Intermediate Hamiltonians for a sum of inverse powers

In the continuum in three dimensions, H = −∇² + V(r) (ħ = 1, mass ½), with V(r) = −4/r + 6/r^(3/2). Bound the lowest level E with ℓ = 0 and with ℓ = 1, by splitting off a solvable Coulomb Hamiltonian H₀ and projecting the rest on N functions. Errors, in brackets, are relative to the binding energy.

Bounds are rounded outwards (lower ones down, upper ones up), and the Sturmians' κ and Z in the safe direction. Errors come from the printed numbers; those marked "under" are worst cases, rounded up.

Write H = H₀ + W with W > 0. By Cauchy–Schwarz, W ≥ Σ|i⟩(B⁻¹)ᵢⱼ⟨j| for any N functions, where Bᵢⱼ = ⟨i|1/W|j⟩. Bazley takes H₀'s lowest eigenstates, so the levels are bounded below by those of an N×N matrix, but capped at the first level of H₀ that is left out. Ritz's upper bound uses ⟨i|W|j⟩ in place of B⁻¹. Integrals and eigenvalues are enclosed in interval arithmetic, and errors are measured from the middle of a validated node count's interval. The tables give that matrix's lowest eigenvalue, the cap, and the resulting bounds.

For ℓ = 0, −0.189440825 < E < −0.189440824, and the next level is between −0.1185494 and −0.1185493. The base potential −4/r leaves W = 6/r^(3/2). H₀'s levels begin −4, −1 and −4/9, and its first two reduced radial functions are r e^(−2r) and (1 − r)r e^(−r). In the first, ⟨1/W⟩ = 35√π/512 ≈ 0.1211638, whose inverse 8.25329 replaces ⟨W⟩ = 12√π ≈ 21.2694. For N = 2, with normalized functions, B ≈ [[0.1211638, −0.07816680], [−0.07816680, 0.9210145]] and B⁻¹ ≈ [[8.73136, 0.741033], [0.741033, 1.14865]].
N | matrix's lowest | cap | lower | Ritz | lower, next level
1 | 4.253 | −1 | −1.000 (428%) | 17.3 (9230%) | −1.000 (744%)
2 | 0.0318 | −4/9 | −0.445 (135%) | 0.314 (266%) | −0.445 (275%)
3 | −0.18308 | −1/4 | −0.250 (32%) | −0.168 (11%) | −0.250 (111%)
4 | −0.1895027 | −0.16 | −0.189503 (0.033%) | −0.189379 (0.033%) | −0.160 (35%)
6 | −0.1894994 | −4/49 | −0.189500 (0.031%) | −0.189394 (0.025%) | −0.118602 (0.044%)
The cap sets the lower bound on E at N = 1, 2 and 3.

The deeper base −5.9/r, tuned for N = 6, has the levels −8.7025, −2.175625 and −3481/3600. In its lowest state, ⟨1/W⟩ ≈ 0.0534356, whose inverse 18.7141 replaces ⟨W⟩ ≈ 43.7067. For N = 2, with normalized functions, B ≈ [[0.0534356, −0.0308153], [−0.0308153, 0.344900]] and B⁻¹ ≈ [[19.7307, 1.76285], [1.76285, 3.05689]].
N | matrix's lowest | cap | lower | Ritz | lower, next level
1 | 10.01 | −2.175625 | −2.18 (1050%) | 35.1 (18600%) | −2.18 (1740%)
2 | 0.5837 | −3481/3600 | −0.967 (410%) | 1.18 (723%) | −0.967 (716%)
3 | −0.1061 | −3481/6400 | −0.544 (187%) | −0.052 (73%) | −0.544 (359%)
4 | −0.18464 | −0.3481 | −0.349 (84%) | −0.1802 (4.9%) | −0.349 (194%)
6 | −0.18944445 | −0.177602 | −0.1894445 (0.0019%) | −0.1894376 (0.0017%) | −0.178 (50%)
The cap sets the lower bound on E at N = 1, 2, 3 and 4.

Bound Coulomb states are not complete, but the Sturmians Sₙ, which are r e^(−κr) times Laguerre polynomials orthonormal in the weight 1/r, are. With a base −Z/r, they make H₀ + κ² diagonal, with entries 2κ(n + 1) − Z for n = 0, 1, …. Projecting W on Sₙ/r then proves E ≥ −κ² if that diagonal plus B⁻¹ is positive, and no omitted entry is negative. Any Z ≥ 4 keeps W positive, and Z is taken about as large as the omitted entries allow. The Ritz column uses its own κ, at which −κ² is its result, with a safety margin of 0.00002%. For N = 1, κ = 1 and Z = 4 give the entries −2 and 0, and B⁻¹ ≈ 6.38308 lifts the first to 4.4. For N = 2, κ = 0.667 and Z = 4 give the entries −2.666, −1.332 and 0.002. Then B ≈ [[0.191826, −0.0678207], [−0.0678207, 0.263760]], and the sum [[3.06836, 1.47448], [1.47448, 2.83846]] has determinant 6.5.
N | κ | Z | lower | Sturmian Ritz | time
1 | 1 | 4 | −1.000 (428%) | −0.049 (74%) | 20 ms
2 | 0.667 | 4 | −0.445 (135%) | −0.163 (14%) | 30 ms
3 | 0.5 | 4 | −0.250 (32%) | −0.18852 (0.49%) | 40 ms
4 | 0.4352480051 | 4.35 | −0.1894408260 (under 2×10⁻⁶%) | −0.189440725 (0.000053%) | 0.4 s
From below, four Sturmians beat the best result with six bound states.

For ℓ = 1, −0.155869605 < E < −0.155869604, and the next level is between −0.1022094 and −0.1022092. With the base −4/r, H₀'s levels begin −1, −4/9 and −1/4, and its first two reduced radial functions are r²e^(−r) and (1 − r/3)r²e^(−2r/3). In the first, ⟨1/W⟩ = 1155√2 √π/4096 ≈ 0.706825, whose inverse 1.41478 replaces ⟨W⟩ = 15√2 √π/16 ≈ 2.34996. For N = 2, with normalized functions, B ≈ [[0.706825, −0.411024], [−0.411024, 2.75936]] and B⁻¹ ≈ [[1.54895, 0.230725], [0.230725, 0.396771]].
N | matrix's lowest | cap | lower | Ritz | lower, next level
1 | 0.4148 | −4/9 | −0.445 (185%) | 1.35 (966%) | −0.445 (335%)
2 | −0.1265 | −1/4 | −0.250 (60%) | −0.081 (48%) | −0.250 (145%)
3 | −0.1558511 | −0.16 | −0.1600 (2.6%) | −0.15494 (0.60%) | −0.160 (57%)
4 | −0.1558955 | −1/9 | −0.155896 (0.017%) | −0.155842 (0.018%) | −0.1112 (8.8%)
6 | −0.1558890 | −1/16 | −0.155889 (0.012%) | −0.155845 (0.016%) | −0.102234 (0.024%)
The cap sets the lower bound on E at N = 1, 2 and 3.

The deeper base −6.2/r, tuned for N = 6, has the levels −2.4025, −961/900 and −0.600625. In its lowest state, ⟨1/W⟩ ≈ 0.2419474, whose inverse 4.13313 replaces ⟨W⟩ ≈ 6.23981. For N = 2, with normalized functions, B ≈ [[0.241947, −0.120112], [−0.120112, 0.797772]] and B⁻¹ ≈ [[4.46702, 0.672551], [0.672551, 1.35475]].
N | matrix's lowest | cap | lower | Ritz | lower, next level
1 | 1.731 | −961/900 | −1.068 (585%) | 3.84 (2560%) | −1.068 (945%)
2 | 0.0612 | −0.600625 | −0.601 (286%) | 0.195 (225%) | −0.601 (488%)
3 | −0.1313 | −0.3844 | −0.385 (147%) | −0.116 (26%) | −0.385 (277%)
4 | −0.15482 | −961/3600 | −0.267 (71%) | −0.1537 (1.4%) | −0.267 (161%)
6 | −0.155870137 | −961/6400 | −0.15587014 (0.00034%) | −0.15586899 (0.00039%) | −0.151 (48%)
The cap sets the lower bound on E at N = 1, 2, 3 and 4.

With Sturmians, the entries are 2κ(n + 2) − Z. For N = 1, κ = 0.667 and Z = 4 give the entries −1.332 and 0.002, and B⁻¹ ≈ 3.57467 lifts the first to 2.2. For N = 2, κ = 0.5 and Z = 4 give the entries −2, −1 and 0. Then B ≈ [[0.323104, −0.0807759], [−0.0807759, 0.383685]], and the sum [[1.26692, 0.687774], [0.687774, 1.75110]] has determinant 1.7.
N | κ | Z | lower | Sturmian Ritz | time
1 | 0.667 | 4 | −0.445 (185%) | −0.106 (32%) | 20 ms
2 | 0.5 | 4 | −0.250 (60%) | −0.1519 (2.5%) | 30 ms
3 | 0.4 | 4 | −0.1600 (2.6%) | −0.155849 (0.013%) | 60 ms
4 | 0.3948032489 | 4.73 | −0.1558696054 (under 9×10⁻⁷%) | −0.155869571 (0.000021%) | 0.4 s
From below, four Sturmians beat the best result with six bound states.